Boundary terms in a cluster bound for the Hubbard model on the chain of corner-sharing tetrahedra at n = 1

Spin-½ electrons move on an infinite one-dimensional lattice with sites A, B and C in each cell. Each cell's bonds, with the far end's cell offset in brackets, are of three types:
  α: A–B, A–C, B–A(1), C–A(1)
  β: B–C
  γ: A–A(1)
Coordination numbers are 6 for A, and 3 for B and C.

  H = −Σ_bonds t T_ij + Σ_sites U d_i,

with T_ij = Σ_σ (c†_iσ c_jσ + h.c.), n_i = n_i↑ + n_i↓ and d_i = n_i↑ n_i↓. Here t = 1 and U = 6. There is n = 1 electron per site, and e is the ground-state energy per site.

Take the cluster A0 B0 C0 A1 B1 C1, with sites numbered 1 to 6 in that order. Sites are named by position, so B1 is site B of cell 1. Which equalities between the means of equivalent operators raise its lower bound on e most, once the weights of H's own terms are optimized?

Bounds are rounded outwards (lower ones down, upper ones up). Gaps and percentages come from the printed numbers.

Averaging a ground state over the lattice's symmetries keeps its energy and gives equivalent terms equal means. The equivalent sites are B ~ C. So if a cluster operator h has the same total coefficient, for each type of term, as one cell of H − μ Σ n_i, then 3e − 3μ = ⟨h⟩, which is at least the lowest level λ of h over all sectors of particle number and Sᶻ. Each bound has its own best μ, and a cluster's means refer to a mixture of the lowest states of h with the right density. The cluster has the bonds α 12 13 24 34 45 46, β 23 56, γ 14. Equal weights give
  h = −(2/3)(T_12 + T_13 + T_24 + T_34 + T_45 + T_46) − 0.5(T_23 + T_56) − T_14 + 3(d_1 + d_2 + d_3 + d_4 + d_5 + d_6) − μ[0.5(n_1 + n_2 + n_3 + n_4 + n_5 + n_6)],
and e ≥ −0.7319 at μ ≈ 4.23. The largest sector has 400 states. Some of the means that should agree are (uncertified)
  d_2 0.064, d_5 0.047;
  T_12 0.295, T_24 0.276, T_45 0.420;
  T_23 0.551, T_56 1.113;
  n_1 1.006, n_4 0.979;
  n_2 1.043, n_5 0.964.
The optimized weights, at μ = 2.72, round to
  h = −1.79(T_12 + T_13)/2 − 1.9(T_24 + T_34)/2 − 0.31(T_45 + T_46)/2 − 0.99 T_23 − 0.01 T_56 − T_14 + 2.23 d_1 + 3.77 d_4 + 11.91(d_2 + d_3)/2 + 0.09(d_5 + d_6)/2 − 1.01 n_1 − 1.71 n_4 − 5.39(n_2 + n_3)/2 − 0.05(n_5 + n_6)/2.
With 0, 1, 2, … electrons the lowest levels are about 0.00, −5.00, −9.12, −9.82, −10.128, −10.151, −10.164, −10.135, −10.11, −8.73, −6.13, −2.57, 1.68. The proved minimum gives e ≥ [−10.1640 + 2.72 × 3]/3 = −0.6680. A separate certificate, not shown, has less rounded coefficients, and its own minimum over all particle numbers gives −0.6666.

Upper bounds come from trial states. Uncorrelated sites, filled at random so as to minimize just the on-site terms, have energy 0. A Hartree–Fock state (local spins up to 0.45, a net spin of 0.16 per site) gives e ≤ −0.4225. Matrix-product states of bond dimension 16, 40 and 100 give e ≤ −0.5080, −0.5139 and −0.5140. A gap is the distance from a lower bound to −0.5140, relative to the energy 0.5140 gained over the uncorrelated sites.

If operators F and G are equivalent in the lattice, a multiple of F − G may be added to h, and the best one forces ⟨F⟩ = ⟨G⟩. Below, operators are averaged over the permutations generated by (2 3)(5 6). We write S_i for the spin at i, X_ij = Σ_σ (c†_iσ c_jσ + h.c.) n_i,−σ, Y_ij = Σ_σ (c†_iσ c_jσ + h.c.)(n_i,−σ − n_j,−σ)², S_ij = ½ c†_i σ c_j + h.c. (σ being the Pauli matrices) and R_kij = c†_k↑ c†_k↓ (c_i↓ c_j↑ + c_j↓ c_i↑) + h.c. For the five types of operator whose means disagree most, among simple ones on up to three orbitals, imposing just the most violated relation gives
  n_4 S_5·S_6 − n_1 S_2·S_3, with mean 0.278: e ≥ −0.6661;
  S_5·S_6 − S_2·S_3, with mean 0.276: e ≥ −0.6661;
  n_2 S_5·S_6 − n_5 S_2·S_3, with mean 0.275: e ≥ −0.6661;
  S_2·S_13 − S_5·S_46, with mean 0.108: e ≥ −0.6580;
  X_21 − X_54, with mean 0.060: e ≥ −0.6560.
Each step below makes such trials and keeps the best, reoptimizing all coefficients. An arrow is a translation, and ~ another symmetry.
step | F | G | their sites | ⟨F⟩, ⟨G⟩ before | both after | lower bound | its rise as a share of the starting gap
1 | X_21 | X_54 | B0 A0 → B1 A1 | 0.215, 0.155 | 0.198 | −0.6560 | 6.9%
2 | X_12 | X_45 | A0 B0 → A1 B1 | 0.162, 0.081 | 0.122 | −0.6459 | 6.6%
3 | X_26 | X_53 | B0 C1 ~ B1 C0 | 0.015, −0.041 | 0.010 | −0.6454 | 0.3%
4 | X_25 | X_52 | B0 B1 ~ B1 B0 | 0.012, −0.096 | −0.028 | −0.6427 | 1.8%
5 | Y_12 | Y_45 | A0 B0 → A1 B1 | 0.176, 0.167 | 0.167 | −0.6416 | 0.7%
6 | d_2 T_13 | d_5 T_46 | B0 A0 C0 → B1 A1 C1 | −0.027, −0.032 | −0.029 | −0.6414 | 0.1%
7 | R_456 | R_423 | A1 B1 C1 ~ A1 B0 C0 | 0.004, −0.004 | −0.002 | −0.6413 | 0.1%
8 | d_1 T_23 | d_4 T_56 | A0 B0 C0 → A1 B1 C1 | 0.077, 0.069 | 0.074 | −0.6412 | 0.1%

At step 5 the largest mismatch, 0.012 between X_14 and X_41, would have gained 0.0003, against 0.0011 for the one kept.

Optimizing the weights of H's terms imposes 7 relations and gives −0.6666. Whole families, with P_ij = c†_i↑ c†_i↓ c_j↓ c_j↑ + h.c., add to that:
family | more relations | lower bound | share of that gap closed
+ X_ij | 8 | −0.6424 | 16%
+ S_k·S_ij | 10 | −0.6541 | 8.2%
+ Y_ij | 3 | −0.6555 | 7.3%
+ n_i d_j | 8 | −0.6607 | 3.9%
+ n_i n_j | 3 | −0.6611 | 3.6%
+ d_k T_ij | 10 | −0.6636 | 2.0%
+ n_k n_i n_j | 3 | −0.6638 | 1.8%
+ d_k S_i·S_j | 10 | −0.6641 | 1.6%
+ R_kij | 10 | −0.6645 | 1.4%
+ d_i d_j | 3 | −0.6647 | 1.2%
+ n_k S_i·S_j | 10 | −0.6648 | 1.2%
+ n_k T_ij | 10 | −0.6655 | 0.7%
+ S_i·S_j | 3 | −0.6656 | 0.7%
+ P_ij | 3 | −0.6663 | 0.2%
+ the families on up to two orbitals together | 31 | −0.6411 | 17%
+ the families on up to three orbitals together | 94 | −0.6411 | 17%
The first eight families' largest mismatches at the optimized weights are X_21 0.215 against X_54 0.155; S_2·S_13 0.099 against S_5·S_46 −0.009; Y_12 0.219 against Y_45 0.165; n_2 d_3 0.027 against n_5 d_6 0.015; n_2 n_3 0.970 against n_5 n_6 0.948; d_5 T_46 −0.017 against d_2 T_13 −0.029; n_2 n_3 n_5 0.974 against n_2 n_5 n_6 0.952; d_4 S_5·S_6 −0.034 against d_4 S_2·S_3 −0.059.
The last row took 2 s from a warm start, and the eight chosen relations reach 99.6% of its gain over their starting point.

The gap 0.1271 of the best bound splits among the terms of H by the difference of their uncertified means:
term | coefficient per site | mean in the bound | in the best trial state | part of the gap
d_i on A | 2 | 0.0920 | 0.0859 | −0.0122
d_i on B and C | 4 | 0.0470 | 0.0550 | 0.0320
T_ij on α bonds | −4/3 | 0.1799 | 0.4695 | −0.3861
T_ij on β bonds | −1/3 | 0.8589 | 0.5267 | 0.1107
T_ij on γ bonds | −1/3 | 1.4610 | 0.3131 | 0.3826
These approximate parts add up to 0.1270.

Result: −0.6411 ≤ e ≤ −0.5140, a gap of 25%. The lower bound comes from adding the families on up to two orbitals together, by a separate certificate that is not shown. The best mean-field energy found, −0.4225, is too high by 0.0915 to 0.2186.